Order of two Bloch levels at k = (1/2, 0, 0) in a monoclinic lattice with space group P2/c

A particle in the infinite continuum has H = −∇² + V, with

V = −0.6 C₁ − 0.6 C₂ − 0.4 C₃
C₁ = cos x
C₂ = cos y
C₃ = sin y sin z

The coordinates are the phases bᵢ·r of the cell's reciprocal basis, so ∇² = ∂x² + 0.5∂x∂z + 1.25∂y² + 1.5∂z², with energies in units of ħ²b₁²/2m. Reciprocal vectors G = (h, j, l) have integer entries, and |G|² = h² + 0.5hl + 1.25j² + 1.5l².

At Bloch vector k = (1/2, 0, 0), sector A is even under (x, y, z) → (−x, y, −z + π) and (−x, −y, −z). Sector B is odd under (−x, −y, −z) and (−x, y, −z + π). Bound their lowest levels, E_A and E_B, and Δ = E_B − E_A.

Bounds are rounded outwards (lower ones down, upper ones up). Percentages, and bounds on Δ for this V, come from the printed numbers.

Term by term V ≥ −(0.6×1 + 0.6×1 + 0.4×1) = −1.6, and subdividing the cell proves V ≥ v = −1.33.

Sector A has symmetrized waves of kinetic energy 0.25, 1.5, 2.25, …, of which nine are needed.

function | kinetic energy t | mean square
f₁ = cos(x/2) | 0.25 | 1/2
f₂ = cos(x/2) cos y | 1.5 | 1/4
f₃ = cos(3x/2) | 2.25 | 1/2
f₄ = sin(x/2 − z) sin y | 2.75 | 1/4
f₅ = sin(x/2 + z) sin y | 3.25 | 1/4
f₆ = cos(3x/2) cos y | 3.5 | 1/4
f₇ = cos(x/2) cos 2y | 5.25 | 1/4
f₈ = sin(x/2 − z) sin 2y | 6.5 | 1/4
f₉ = sin(x/2 + z) sin 2y | 7 | 1/4

C₁f₁ = (1/2) f₁ + (1/2) f₃
C₂f₁ = f₂
C₃f₁ = −(1/2) f₄ + (1/2) f₅
Vf₁ = −0.3 f₁ − 0.6 f₂ − 0.3 f₃ + 0.2 f₄ − 0.2 f₅
C₁f₂ = (1/2) f₂ + (1/2) f₆
C₂f₂ = (1/2) f₁ + (1/2) f₇
C₃f₂ = −(1/4) f₈ + (1/4) f₉
Vf₂ = −0.3 f₁ − 0.3 f₂ − 0.3 f₆ − 0.3 f₇ + 0.1 f₈ − 0.1 f₉

So f₁ has energy θ = 0.25 − 0.3 = −0.05, and squared couplings (after normalization) w₂ = 0.6²/2 = 0.18, w₃ = 0.3² = 0.09, w₄ = 0.2²/2 = 0.02 and w₅ = 0.2²/2 = 0.02. Orthogonal to f₁ and f₂, H ≥ t + v ≥ 2.25 − 1.33 = 0.92. So E = −0.274 is a lower bound if the Schur complement of H − E on f₁ and f₂ is nonnegative. Each other function lowers that by at most the product of its couplings over t + v − E, which leaves 1/2 × [[a, b], [b, c]], with
a = 0.224 − 0.09/1.194 − 0.02/1.694 − 0.02/2.194 ≥ 0.1277
c = 0.737 − 0.045/2.444 − 0.045/4.194 − 0.005/5.444 − 0.005/5.944 ≥ 0.706
b = −0.3
As a > 0 and ac ≥ b², E_A ≥ −0.274. From above, f₁ + u f₂ has energy (−0.05 − 0.6 u + 0.6 u²)/(1 + 0.5 u²), and u = 0.43 gives E_A ≤ −0.180.

Sector B starts at t = 0.25, 1.5, 2.25, …, of which nine are needed.

function | t | mean square
g₁ = sin(x/2) | 0.25 | 1/2
g₂ = sin(x/2) cos y | 1.5 | 1/4
g₃ = sin(3x/2) | 2.25 | 1/2
g₄ = cos(x/2 − z) sin y | 2.75 | 1/4
g₅ = cos(x/2 + z) sin y | 3.25 | 1/4
g₆ = sin(3x/2) cos y | 3.5 | 1/4
g₇ = sin(x/2) cos 2y | 5.25 | 1/4
g₈ = cos(x/2 − z) sin 2y | 6.5 | 1/4
g₉ = cos(x/2 + z) sin 2y | 7 | 1/4

C₁g₁ = −(1/2) g₁ + (1/2) g₃
C₂g₁ = g₂
C₃g₁ = (1/2) g₄ − (1/2) g₅
Vg₁ = 0.3 g₁ − 0.6 g₂ − 0.3 g₃ − 0.2 g₄ + 0.2 g₅
C₁g₂ = −(1/2) g₂ + (1/2) g₆
C₂g₂ = (1/2) g₁ + (1/2) g₇
C₃g₂ = (1/4) g₈ − (1/4) g₉
Vg₂ = −0.3 g₁ + 0.3 g₂ − 0.3 g₆ − 0.3 g₇ − 0.1 g₈ + 0.1 g₉

Here θ = 0.25 + 0.3 = 0.55, and w₂ = 0.6²/2 = 0.18, w₃ = 0.3² = 0.09, w₄ = 0.2²/2 = 0.02 and w₅ = 0.2²/2 = 0.02. Keeping g₁ and g₂, with E = 0.261 below 2.25 − 1.33:
a = 0.289 − 0.09/0.659 − 0.02/1.159 − 0.02/1.659 ≥ 0.1231
c = 0.7695 − 0.045/1.909 − 0.045/3.659 − 0.005/4.909 − 0.005/5.409 ≥ 0.7316
b = −0.3
As a > 0 and ac ≥ b², E_B ≥ 0.261. From above, g₁ + u g₂ has energy (0.55 − 0.6 u + 0.9 u²)/(1 + 0.5 u²), and u = 0.43 gives E_B ≤ 0.420.

So far 0.441 ≤ Δ ≤ 0.694, which already puts A lower. Now let P project on a sector's n functions of least kinetic energy, listed above or not. Ritz's upper bound ignores the rest. Schur's lower bound keeps the couplings to them, but lowers V to −1.33 among them. Aronszajn's lowers W = V + 1.33 ≥ 0 to WP(PWP)⁻¹PW, and also bounds the second level, which Temple's inequality needs.

sector | n | Ritz (upper) | Schur | Aronszajn | Temple | (upper − best lower)/splitting | time
A | 1 | −0.05 | −0.44 | −0.36 | −0.64 | 53% | 9 ms
A | 3 | −0.213 | −0.244 | −0.241 | −0.260 | 4.8% | 6 ms
A | 7 | −0.2314 | −0.2341 | −0.2340 | −0.2398 | 0.44% | 4 ms
A | 16 | −0.233554 | −0.233643 | −0.233638 | −0.233960 | 0.014% | 5 ms
A | 36 | −0.2336274 | −0.2336287 | −0.2336287 | −0.2336373 | 0.00022% | 7 ms
B | 1 | 0.55 | −0.14 | −0.05 | −4.06 | 102% | 4 ms
B | 3 | 0.376 | 0.331 | 0.334 | 0.309 | 7.2% | 4 ms
B | 7 | 0.3557 | 0.3523 | 0.3524 | 0.3463 | 0.56% | 4 ms
B | 16 | 0.35333 | 0.35317 | 0.35317 | 0.35269 | 0.027% | 4 ms
B | 36 | 0.3531993 | 0.3531980 | 0.3531980 | 0.3531895 | 0.00022% | 6 ms

Hence 0.5868254 ≤ Δ ≤ 0.5868280, and A is lower. Among all the levels at this k (uncertified), E_A is band 1 and E_B is band 2.

First-order perturbation theory gives Δ = 0.6. Second order gives −0.05 − 0.18/1.25 − 0.09/2 − 0.02/2.5 − 0.02/3 ≈ −0.2537 for A, which is provably too low, by about 3.4% of |Δ|. For B it gives 0.55 − 0.18/1.25 − 0.09/2 − 0.02/2.5 − 0.02/3 ≈ 0.3463, which is provably too low, by about 1.2% of |Δ|.

With λV in place of V, second order predicts Δ ≈ 0.6 λ.

λ | predicted | certified Δ
−1 | −0.600 | [−0.587, −0.586]
0.25 | 0.150 | [0.149, 0.150]
0.5 | 0.300 | [0.298, 0.299]
1 | 0.600 | [0.586, 0.587]
2 | 1.20 | [1.10, 1.11]
4 | 2.40 | [1.85, 1.86]